Weighted clusters for the spin-1/2 Heisenberg model on a partly bond-decorated Shastry–Sutherland lattice, J = (1, 0.5)

Spins 1/2 sit on the infinite Shastry–Sutherland lattice with an extra site on each bond of one kind. Its 2D cell has six sites (A1 to A4, B1, B2), and A2(0,1) is A2 shifted by (0,1) cells. Each cell's twelve bonds form two symmetry classes:
class 1, J₁ = 1: A1–A2, A1–A2(0,1), A1–A3, A1–A3(−1,0), A2–A4, A2–A4(−1,0), A3–A4, A3–A4(0,1) (original bonds, making a connected net)
class 2, J₂ = 0.5: A1–B1, A2–B2, A3–B2, A4–B1(1,−1) (making three-site paths)
H = Σ J Sᵢ·Sⱼ counts each bond once, with ħ = 1. Bound the ground-state energy per site, e.

Bounds are rounded outwards (lower ones down, upper ones up). Unless stated otherwise, gaps and percentages come from the printed numbers.

Let c₁, c₂ be the means of ⟨S·S⟩ over each class. Then e = (4/3)c₁ + (1/3)c₂. Adding angular momenta shows 4c₁ + c₂ ≥ −7/4 on a five-arm star (A1, A2, A3, B1, A2(0,1), A3(−1,0)). Multiplying by 1/3 gives e ≥ −0.5834.

Any state bounds e from above. These repeat a unit along the given cell vectors, perhaps with commuting or disjoint gates on top, so that interval arithmetic can evaluate them on the infinite lattice.
optimized unit | repeated by | e ≤
six unentangled spins | (1,0) (0,1) | −0.4166
six spins with 12 commuting gates exp(−iθSᶻSᶻ), one a bond, in local axes | (1,0) (0,1) | −0.5149
one 16-site and two 1-site clusters | (1,1) (1,−2) | −0.4918
one 12-site cluster joined by two 4-site gates | (1,1) (1,−1) | −0.5226

For Anderson's cluster bound, spread one cell's total couplings, 8 for c₁ and 2 for c₂, over the matching terms in a cluster, to make an operator W. Averaged over its symmetry copies, ⟨W⟩ = 6e in the ground state, so e ≥ λ/6 for its lowest eigenvalue λ. The weights can be tuned, and other terms added with weights that cancel over equivalent places, since neither changes that average. These are six of 50 clusters tried with tuned weights, each the best trade-off of bound and simplicity in its size range, except III, picked as a weaker contrast:
I, a class-1 bond with three of its eight neighbours: A1, A2, B2, A3, A3(−1,0)
II, A1 with its five neighbours and two further sites: A1, B1, A2, A3, B2, A4, A2(0,1), A3(−1,0)
III, a class-1 square with four of its eleven neighbours and two further sites: A1, A2, A4, A3, A1(1,0), A1(0,−1), A4(−1,0), A4(0,1), B1(1,0), B1(0,−1)
IV, B1 with its two neighbours and eight further sites: B1, A1, A4(−1,1), A2(0,1), A3(−1,0), A2, A3, A2(−1,1), A3(−1,1), A4, A1(−1,1)
V, B1 with its two neighbours and ten further sites: B1, A1, A4(−1,1), A2(0,1), A3(−1,0), A2, A3, A2(−1,1), A3(−1,1), A1(−1,0), A1(0,1), A4(−1,0), A4(0,1)
VI, B1 with its two neighbours and twelve further sites: B1, A1, A4(−1,1), A2(0,1), A3(−1,0), A2, A3, A2(−1,1), A3(−1,1), B2, B2(−1,1), A1(−1,0), A1(0,1), A4(−1,0), A4(0,1)

The table has certified lower bounds on e, with the number of free weights in brackets. The gap is from a row's best bound to the best trial state's energy, relative to that energy's magnitude, 0.5226.
cluster | sites | bonds by class | equal weights | tuned weights | added pair terms | added four-site terms | gap | seconds
I | 5 | 3+2 | −0.7076 | −0.7074 (3) | none free | −0.7074 (4) | 35% | <0.1
II | 8 | 6+3 | −0.6406 | −0.5834 (3) | −0.5834 (6) | −0.5834 (11) | 12% | 0.1
III | 10 | 8+4 | −0.6409 | −0.6409 (1) | −0.6233 (2) | none free | 19% | 0.1
IV | 11 | 12+2 | −0.6308 | −0.5772 (2) | −0.5692 (4) | −0.5691 (6) | 8.9% | 0.2
V | 13 | 16+2 | −0.6447 | −0.5751 (3) | −0.5653 (10) | not run | 8.2% | 0.7
VI | 15 | 16+6 | −0.6177 | −0.5733 (4) | −0.5616 (14) | not run | 7.5% | 9
On VI, tuned weights close 47% of the gap from −0.6177 and added pair terms 12%. The 8 sites of II beat the 10 of III by 0.0399.

Number the sites of V from 1 to 13. Each row's terms share its weight evenly.
for | terms | equal weight | mean in a ground state of that W | tuned weight
c₁ | 2–4, 2–5, 3–4, 3–5 | 2 | −0.290 | 4
c₁ | 2–6, 2–7, 3–8, 3–9 | 2 | −0.265 | 3.4
c₁ | 4–11, 4–13, 5–10, 5–12 | 2 | −0.353 | 0.5
c₁ | 6–12, 7–13, 8–10, 9–11 | 2 | −0.578 | 0.1
c₂ | 1–2, 1–3 | 2 | −0.448 | 2
Equal weights let c₁ be −0.578 on 6–12 but −0.265 on the equivalent 2–6. Tuning gives these two terms the weights 0.025 and 0.85, and both means become −0.342 in a mixture of the tuned W's lowest states. For total Sᶻ = 1/2, 3/2, 5/2, 7/2, 9/2, W's lowest levels are −3.4509, −3.4134, −3.3495, −3.2561, −3.1306, and no other sector goes below the least of them. With these rounded weights, interval Cholesky factorization proves W ≥ −3.4510, so e ≥ −0.5752. The table's −0.5751 comes from a separate certificate, with the weights tuned to seven decimals.

That optimum still tells apart operators that the lattice makes equivalent. Added terms equalize the sets (a), (b) and (c) in turn, each the best of up to four tried, using three of the seven further free weights.
set | added terms | mean just before its turn | weight
(a) | S·S on 2–3 | 0.209 | −0.6
(a) | S·S on 6–7, 8–9 | 0.250 | 0.6
(b) | S·S on 2–8, 2–9, 3–6, 3–7 | −0.203 | 0.4
(b) | S·S on 6–13, 7–12, 8–11, 9–10 | −0.293 | −0.4
(c) | S·S on 2–12, 2–13, 3–10, 3–11 | 0.222 | −1.2
(c) | S·S on 4–7, 4–9, 5–6, 5–8 | 0.235 | 1.2
The five earlier weights are now 3.8, 4, 0.3, −0.1, 2. With this rounding, W ≥ −3.4032, so e ≥ −0.5672, a gain of 0.008. With unrounded weights, the three steps bring 65%, 19% and 16% of the gain. The table's −0.5653 comes from a separate certificate, with all ten free weights tuned to seven decimals.

The best lower bound is the table's entry for VI with added pair terms, whose certificate isn't printed. So −0.5616 ≤ e ≤ −0.5226, which is 0.1060 to 0.1450 below the unentangled state's −0.4166. Quantum Monte Carlo on 864 sites at temperature 1/40 gives an uncertified −0.5321 ± 0.0001, 76% of the way from the lower bound to the upper.
uncertified mean | optimum of cluster VI | best trial state | difference × coefficient in e
c₁ | −0.3335 | −0.3183 | 0.0203
c₂ | −0.3509 | −0.2948 | 0.0187
The last column adds up to 0.0390, which is cluster VI's gap.

Retuning cluster V, without added terms, at other values of J₂ gives these bounds, beside its uncertified means:
J₂ | e ≥ | c₁ | c₂
−0.1 | −0.4923 | −0.36 | 0.20
0.1 | −0.4932 | −0.36 | −0.23
0.3 | −0.5302 | −0.35 | −0.31
0.7 | −0.6253 | −0.33 | −0.39
0.9 | −0.6791 | −0.32 | −0.41
1.3 | −0.7942 | −0.31 | −0.45
Used as a trial state at another J₂, the original ground state has energy e + ((2/3)c₂)(J₂ − 0.5), which can't be below that row's bound. Since e ≤ −0.5226, J₂ = 1.3 gives c₂ ≥ (−0.7942 + 0.5226)/(8/15) ≥ −0.510 and J₂ = 0.1 gives c₂ ≤ (−0.4932 + 0.5226)/(−4/15) ≤ −0.110.